A one-dimensional mixture of three Bose gases and one Fermi gas with contact repulsion

Spinless particles fill an infinite line, with ħ = 1, total density 1 and pair potentials λc δ(x − x′). We bound the ground-state energy per particle, E, at λ = 0.02, 0.1, 1 and 5.

Species | Density | Mass | c with A | c with B | c with C | c with D
A (boson) | 0.4 | 1 | 3 | 1 | 0 | 2
B (boson) | 0.2 | 1 | 1 | 5 | 2 | 3
C (boson) | 0.3 | 1 | 0 | 2 | 3 | 3
D (fermion) | 0.1 | 1 | 2 | 3 | 3 | –

Bounds on E and e(γ) are rounded outwards (lower ones down, upper ones up). Gaps come from the printed numbers.

A Lieb–Liniger gas of density n, inverse mass μ and coupling g has the energy density μn³e(γ)/2, with γ = g/(μn). Here e rises from γ at weak coupling to π²/3, and is enclosed from its integral equation, at the unrounded γ. The lowest state of any symmetry is bosonic, so this is a lower bound for any set of species that share μ and g. Split H into such pieces, where the μ's of those that hold a species add to at most its 1/mass, and the g's of those that hold a pair to at most its λc. The pieces' energies add to a lower bound. Like fermions never meet, so their coupling counts as ∞.

λ | Piece | n | μ | g | γ | e(γ) ≥ | Energy
0.02 | ABD | 0.7 | 0.19 | 0.02 | 0.150 | 0.12708 | 0.004141
0.02 | BCD | 0.6 | 0.32 | 0.04 | 0.208 | 0.17077 | 0.005902
0.02 | AD | 0.5 | 0.13 | 0.02 | 0.308 | 0.24135 | 0.001961
0.02 | CD | 0.4 | 0.11 | 0.02 | 0.455 | 0.33774 | 0.001189
0.02 | A | 0.4 | 0.68 | 0.02 | 0.0735 | 0.065417 | 0.001423
0.02 | B | 0.2 | 0.49 | 0.04 | 0.408 | 0.30819 | 0.000604
0.02 | D | 0.1 | 0.25 | ∞ | ∞ | 3.2898 | 0.000411
So E ≥ 0.01563.
0.1 | ABD | 0.7 | 0.24 | 0.1 | 0.595 | 0.4230 | 0.01741
0.1 | BCD | 0.6 | 0.45 | 0.2 | 0.741 | 0.5051 | 0.02455
0.1 | AD | 0.5 | 0.2 | 0.1 | 1.00 | 0.6391 | 0.00799
0.1 | CD | 0.4 | 0.107 | 0.066 | 1.54 | 0.8792 | 0.00301
0.1 | A | 0.4 | 0.56 | 0.1 | 0.446 | 0.3326 | 0.00596
0.1 | B | 0.2 | 0.31 | 0.2 | 3.23 | 1.409 | 0.00175
0.1 | C | 0.3 | 0.443 | 0.034 | 0.256 | 0.2051 | 0.00123
0.1 | D | 0.1 | 0.003 | ∞ | ∞ | 3.289 | 5×10⁻⁶
So E ≥ 0.0619. Unused coupling: CD 0.034.
1 | ABD | 0.7 | 0.37 | 1 | 3.86 | 1.555 | 0.0987
1 | BCD | 0.6 | 0.63 | 2 | 5.29 | 1.815 | 0.1235
1 | A | 0.4 | 0.63 | 2 | 7.94 | 2.140 | 0.0431
1 | C | 0.3 | 0.37 | 1 | 9.01 | 2.235 | 0.0112
So E ≥ 0.276. Unused coupling: AD 1, BB 2, CD 1.
5 | ABD | 0.7 | 0.51 | 5 | 14.0 | 2.531 | 0.2214
5 | BCD | 0.6 | 0.49 | 10 | 34.0 | 2.935 | 0.1553
5 | A | 0.4 | 0.49 | 10 | 51.0 | 3.046 | 0.0478
5 | C | 0.3 | 0.51 | 5 | 32.7 | 2.922 | 0.0201
So E ≥ 0.444. Unused coupling: AD 5, BB 10, CD 5.

From above, a group of species shares one Lieb–Liniger wavefunction, with μ averaged over its particles and g over its pairs. Groups that overlap are independent, and add the mean field λc n n′ for each two of their species. Separate domains divide the line; n is then the density inside one, and its energy is weighted by its share.

λ | Group | Domain (share) | n | μ | g | γ | e(γ) ≤ | Energy
0.02 | A | 1 (1) | 0.4 | 1 | 0.06 | 0.150 | 0.12681 | 0.004058
0.02 | B | 1 (1) | 0.2 | 1 | 0.1 | 0.500 | 0.36600 | 0.001464
0.02 | C | 1 (1) | 0.3 | 1 | 0.06 | 0.200 | 0.16463 | 0.002223
0.02 | D | 1 (1) | 0.1 | 1 | ∞ | ∞ | 3.2899 | 0.001645
Mean field adds 0.008600, so E ≤ 0.01799.
0.1 | A | 1 (1) | 0.4 | 1 | 0.3 | 0.750 | 0.5103 | 0.01633
0.1 | BC | 1 (1) | 0.5 | 1 | 0.284 | 0.568 | 0.4070 | 0.02544
0.1 | D | 1 (1) | 0.1 | 1 | ∞ | ∞ | 3.290 | 0.00165
Mean field adds 0.03100, so E ≤ 0.0745.
1 | A | 1 (0.82) | 20/41 | 1 | 3 | 6.15 | 1.939 | 0.0923
1 | BC | 1 (0.82) | 25/41 | 1 | 2.84 | 4.66 | 1.711 | 0.1590
1 | D | 2 (0.18) | 5/9 | 1 | ∞ | ∞ | 3.290 | 0.0508
Mean field adds 0.0976, so E ≤ 0.400.
5 | A | 1 (0.59) | 40/59 | 1 | 15 | 22.1 | 2.772 | 0.2548
5 | C | 1 (0.59) | 30/59 | 1 | 15 | 29.5 | 2.888 | 0.1120
5 | B | 2 (0.27) | 20/27 | 1 | 25 | 33.8 | 2.934 | 0.1610
5 | D | 3 (0.14) | 5/7 | 1 | ∞ | ∞ | 3.290 | 0.0839
So E ≤ 0.612.

Method | λ = 0.02 | λ = 0.1 | λ = 1 | λ = 5
E ≥, pieces of one species (0.04 s per λ) | 0.00938 | 0.0314 | 0.111 | 0.150
E ≥, pieces of up to two species (0.1 s) | 0.01444 | 0.0559 | 0.245 | 0.375
E ≥, pieces of up to three species (0.1 s) | 0.01563 | 0.0619 | 0.276 | 0.444
E ≥, pieces of up to four species (0.1 s) | 0.01563 | 0.0619 | 0.276 | 0.444
E ≤, all independent | 0.01799 | 0.0745 | 0.542 | 2.301
E ≤, one group | 1.64494 | 1.6450 | 1.645 | 1.645
E ≤, all apart | 0.05175 | 0.1711 | 0.774 | 1.342
E ≤, best grouping | 0.01799 | 0.0745 | 0.400 | 0.612
best gap/upper bound | 13% | 17% | 31% | 27%